Ground-state bootstrap of two coupled Kerr oscillators with two-photon driving

Bosonic modes a and b have, with no cut-off on the number of quanta,
  H = a†²a² − 2a†a + 0.25(a†² + a²) + b†²b² − 2b†b + 0.25(b†² + b²) − (a†b + b†a).
Bound its lowest eigenvalue E₀ on both sides.

Bounds, including derived ones, are rounded outwards (lower ones down, upper ones up). Widths and growth factors come from the printed numbers, and keep two significant digits.

Means are taken in a ground state, averaged over (a, b) → (−a, −b), (a, b) → (b, a) and complex conjugation, so they are real. The equations of motion are
  [a, H] = 2a†a² + 0.5a† − 2a − b
  [b, H] = 2b†b² − a + 0.5b† − 2b
Stationarity, ⟨[O, H]⟩ = 0, gives
  O = a²: 4⟨a†a³⟩ − 2⟨a²⟩ + ⟨a†a⟩ − 2⟨ab⟩ + 0.5 = 0
  O = ab: 2⟨a†a²b⟩ + 2⟨b†ab²⟩ − ⟨a²⟩ − 4⟨ab⟩ + ⟨b†a⟩ − ⟨b²⟩ = 0
  O = b²: 4⟨b†b³⟩ − 2⟨ab⟩ − 2⟨b²⟩ + ⟨b†b⟩ + 0.5 = 0
No operator lowers the ground energy, so ⟨O†[H, O]⟩ ≥ 0:
  O = a: −2⟨a†²a²⟩ − 0.5⟨a²⟩ + 2⟨a†a⟩ + ⟨b†a⟩ ≥ 0
  O = a†: 2⟨a†²a²⟩ + 0.5⟨a²⟩ + 2⟨a†a⟩ − ⟨b†a⟩ − 2 ≥ 0
  O = a†a: −⟨a²⟩ + ⟨b†a⟩ ≥ 0
  O = a†b: 2⟨a†²b†a²b⟩ − 2⟨a†b†²ab²⟩ + ⟨a†b†a²⟩ + 0.5⟨b†a²b⟩ − 0.5⟨a†ab²⟩ + 4⟨a†b†ab⟩ − ⟨b†²ab⟩ − 2⟨b†²b²⟩ + ⟨b†a⟩ − 0.5⟨b²⟩ ≥ 0

For a short certificate, H equals −8.4 + v†Gv, where the positive pivots of G's Gaussian elimination show that it is a sum of squares:
  v = (b², a², b†b, b†a, a†b, a†a, 1), G = [0.08, 0.076, 0, 0, 0, 0, 0.25; 0.076, 0.08, 0, 0, 0, 0, 0.25; 0, 0, 0.92, −0.27, 0.27, −0.19, −1.555; 0, 0, −0.27, 0.19, −0.076, 0.27, −0.23; 0, 0, 0.27, −0.076, 0.19, −0.27, −0.23; 0, 0, −0.19, 0.27, −0.27, 0.92, −1.555; 0.25, 0.25, −1.555, −0.23, −0.23, −1.555, 8.4], pivots ≈ 0.080, 0.0078, 0.92, 0.11, 0.11, 0.027, 0.046
So E₀ ≥ −8.4.

By themselves, squares O†O with O above degree 2 add nothing, since their leading terms can't cancel. They count in the rows that impose both ⟨O†O⟩ ≥ 0 and ⟨O†[H, O]⟩ ≥ 0. The table has the least and greatest ⟨H⟩ that the constraints allow, for all O up to a degree, from exactly checked semidefinite duals. The width between them is relative to 1.37, the best upper bound's gain over the best coherent state, whose energy is about −6.125.

constraints | free moments | lower | upper | width | seconds
squares only | 15 | −7.67 | none | — | 0.04
both, degree 2 | 21 | −7.63 | −1.77 | 4.3 | 0.09
both, degree 3 | 44 | −7.544 | −6.64 | 0.66 | 0.3
both, degree 4 | 78 | −7.496441 | −7.34 | 0.11 | 1
both, degree 5 | 125 | −7.49643025 | −7.4954 | 7.5×10⁻⁴ | 13

A trial state with 30 oscillator states a mode gives E₀ ≤ −7.49643024. With constraints left out at degree 4, each bound's distance from the opposite end of the best interval, [−7.49643025, −7.49643024], grows by the factor in brackets:

restriction | lower | upper
O above degree 2 only annihilates | −7.577 (×7500) | −2.31 (×33)
O above degree 2 has at most one creation operator | −7.522 (×2400) | −4.98 (×16)
no O above degree 2 mixes modes | −7.542 (×4200) | −5.01 (×16)
⟨O†[H, O]⟩ ≥ 0 only to degree 3, stationarity kept | −7.496458 (×2.6) | −7.24 (×1.6)
⟨O†O⟩ only to degree 3 | −7.524 (×2600) | −7.24 (×1.6)

With ⟨H⟩ at most the trial state's energy, the constraints bound other means, beside uncertified values.

mean of | certified at degree 4 | an optimum with squares only
a†a | [2.06189, 2.06221] | 2.04
a†²a² | [2.9348, 2.9359] | 2.82
a†² + a² | [−2.54848, −2.54759] | −2.63
a†b + b†a | [3.84468, 3.84526] | 3.81
a†b† + ab | [−2.9961, −2.9949] | −3.10
a†b†ab | [3.9715, 3.9729] | 3.90

The best coherent state, rounded to a = −1.3i and b = −1.3i, gives E₀ ≤ −6.117. On the Fock states |1, 1⟩, |1, 3⟩, |2, 2⟩, |3, 1⟩, |3, 3⟩,
  H = [−4, 0.25√6, 0, 0.25√6, 0; 0.25√6, −2, −√6, 0, 0.25√6; 0, −√6, −4, −√6, 0; 0.25√6, 0, −√6, −2, 0.25√6; 0, 0.25√6, 0, 0.25√6, 0],
and the vector (−0.25, 0.56, 1, 0.56, −0.1) gives E₀ ≤ −6.74. The ratio ⟨a†²a²⟩/⟨a†a⟩² is in [0.6901, 0.6906], so the number distribution is narrower than Poisson's. The covariance of a†a and b†b is negative, in [−0.2813, −0.2784].